Ten spin-polarized fermions on Haldane's sphere at 2l = 14 with dipolar repulsion

N = 10 spin-polarized fermions share the 15 orbitals of one Landau level on a sphere, a finite shell with l = 7. That is one flux quantum below the value 2l = (3/2) N of the conjugate Laughlin ν = 2/3 state. With n_m the number of pairs of angular momentum 2l − m (m odd), and Haldane's pseudopotentials V_m as coefficients,
H = 2.6245 n₁ + 0.367 n₃ + 0.1813 n₅ + 0.1219 n₇ + 0.0954 n₉ + 0.0822 n₁₁ + 0.0761 n₁₃.
These are the rounded values for 10/r³ in the n = 0 Landau level, with r the chord in magnetic lengths ℓ and radius √7. There is no neutralizing background. Bound the ground-state energy E.

Bounds are rounded outwards (lower ones down, upper ones up), and the certificate's constant down. Gaps come from the printed numbers, and the shares of the excess are rounded to sum to 100%.

The 7 numbers n_m ≥ 0 sum to 45. Spread evenly over the pair states they give 37.04, the mean energy of all 3,003 states. The occupations 011111000111110 of the L_z orbitals give E ≤ 32.85. An unrestricted determinant (80 ms) gives E ≤ 32.34. The best vector in 141 occupation states (40 ms) gives E ≤ 31.00. Gaps to the best upper bound are given as shares of the 6.04 gained below that mean.

Minimizing ⟨H⟩ over mean n_m, under conditions that every state obeys, bounds E from below. The rank-k density multipole has the square G_k = 10 + 2 Σ R_k(m) n_m ≥ 0, where the 6j symbol in R_k(m) = 15(−1)^m{7 7 14−m; 7 7 k} makes it a polynomial in x = (14 − m)(15 − m)/112 − 1: R₁ = x, R₂ = (336 x² + 3 x − 112)/221. The five holes form h_m = n_m − (1/3) w_m ≥ 0 pairs in a channel of w_m states, so n₁ ≥ 9, n₃ ≥ 23/3, n₅ ≥ 19/3 and so on.
With G₁ alone, the minimum 10.05 has n₃ = 215/21 and n₅ = 730/21, where R₁ ≈ 0.179, −0.196 and G₁ = 0. Dually, with rounded multipliers, every V_m ≥ 0.2785 + 0.4952 R₁, and Σ R_k n_m ≥ −5, so E ≥ 45·0.2785 − 5·0.4952 ≥ 10.05.
With G₁ and G₂ alone, the minimum 13.19 has n₃ ≈ 33.42, n₅ ≈ 0.523 and n₁₃ ≈ 11.06, where R₂ ≈ −0.456, −0.451, 0.946 and G₁ = G₂ = 0. Dually, again with rounded multipliers, every V_m ≥ 0.3713 + 0.4980 R₁ + 0.2047 R₂, so E ≥ 45·0.3713 − 5·0.7027 ≥ 13.19.
With G₁, …, G₃ alone, the minimum 24.48 has n₁ ≈ 5.62, n₃ ≈ 21.83, n₇ ≈ 1.90 and n₉ ≈ 15.65, where R₃ ≈ −0.319, −0.284, 0.450, 0.136 and G₁ = G₂ = G₃ = 0.
With G₁, …, G₈ alone, the minimum 25.93 has n₁ ≈ 6.43, n₃ ≈ 18.14, n₅ ≈ 4.95, n₇ ≈ 2.74, n₉ ≈ 9.03 and n₁₁ ≈ 3.70, where R₈ ≈ −0.057, −0.371, 0.235, −0.261, 0.358, −0.425 and G₁ = G₂ = G₃ = G₇ = G₈ = 0.
Each row gives the bound, and the multipole that its minimum violates most, both from unrounded n_m.
conditions | E ≥ | gap | worst multipole | time
G_k, k ≤ 1 | 10.05 | 347% | G₂ = −31 | <1 ms
G_k, k ≤ 2 | 13.19 | 295% | G₃ = −28 | <1 ms
G_k, k ≤ 3 | 24.48 | 108% | G₇ = −9.7 | <1 ms
G_k, k ≤ 4 | 24.48 | 108% | G₇ = −9.7 | <1 ms
G_k, k ≤ 5 | 24.48 | 108% | G₇ = −9.7 | <1 ms
G_k, k ≤ 6 | 24.48 | 108% | G₇ = −9.7 | <1 ms
G_k, k ≤ 8 | 25.93 | 84% | G₉ = −2.8 | 1 ms
G_k, k ≤ 10 | 26.80 | 70% | all ≥ 0 | 2 ms
all G_k, holes | 30.77 | 3.8% | all ≥ 0 | 3 ms

A rounded certificate for the full linear program subtracts
0.232 G₁ + 0.086 G₂ + 0.024 G₁₀ + 1.95 h₁ + 0.018 h₉ + 0.009 h₁₁
from H, leaving the constant 14.2170 and pair energies ≥ 0.3675. So E ≥ 45·0.3675 + 14.2170 ≥ 30.75. The best trial state's excess of 0.25 over that sits, by unrounded values, in G₂ (35%), G₁₀ (25%), G₁ (21%) and h₉ (8%), with the other 11% in smaller terms. The unrounded certificate, which isn't printed, proves the stronger 30.77.

For cubic O, O†O + OO† has no three-body part, so it constrains the n_m too. Its positivity for O = a†a†a† (T1: 17 blocks up to 3×3, 30 ms) leaves the bound as it is. Adding O = a†a†a (T2: 21 blocks up to 7×7, 70 ms) gives 30.89 (gap 1.8%). In all, 30.89 ≤ E ≤ 31.00, with the lower bound from the run with T2, whose own certificate isn't printed.

The mean n_m at each optimum, and the structure factor from all the unrounded n_m (uncertified):
m | x | spread evenly | linear program | + T1, T2 | best trial
1 | 0.63 | 11.57 | 9.00 | 9.00 | 9.00
3 | 0.18 | 9.86 | 9.39 | 10.47 | 11.20
5 | −0.20 | 8.14 | 12.87 | 10.45 | 9.26
7 | −0.50 | 6.43 | 5.38 | 6.24 | 6.47
9 | −0.73 | 4.71 | 3.67 | 4.29 | 4.69
11 | −0.89 | 3.00 | 2.33 | 3.11 | 3.06
13 | −0.98 | 1.29 | 2.36 | 1.43 | 1.32
G_k/10 for k = 1, …, 12, linear program: 0, 0, 0.54, 1.15, 0.04, 0.44, 0.60, 0.76, 0.15, 0, 0.19, 0.24.
+ T1, T2: 0.00, 0.07, 0.55, 0.83, 0.44, 0.42, 0.53, 0.43, 0.27, 0.17, 0.22, 0.34.
Best trial: 0.02, 0.10, 0.50, 0.74, 0.60, 0.47, 0.41, 0.33, 0.26, 0.25, 0.29, 0.34.

Adding ⟨H⟩ ≤ 31 and extremizing each quantity proves that every ground state has 9.00 ≤ ⟨n₁⟩ ≤ 9.06, 10.30 ≤ ⟨n₃⟩ ≤ 11.59, 4.51 ≤ ⟨G₄⟩ ≤ 11.51 and G₁ ≤ 0.472. As L(L + 1) = 56 G₁, its angular momentum is L ≤ 4, out of a possible 25.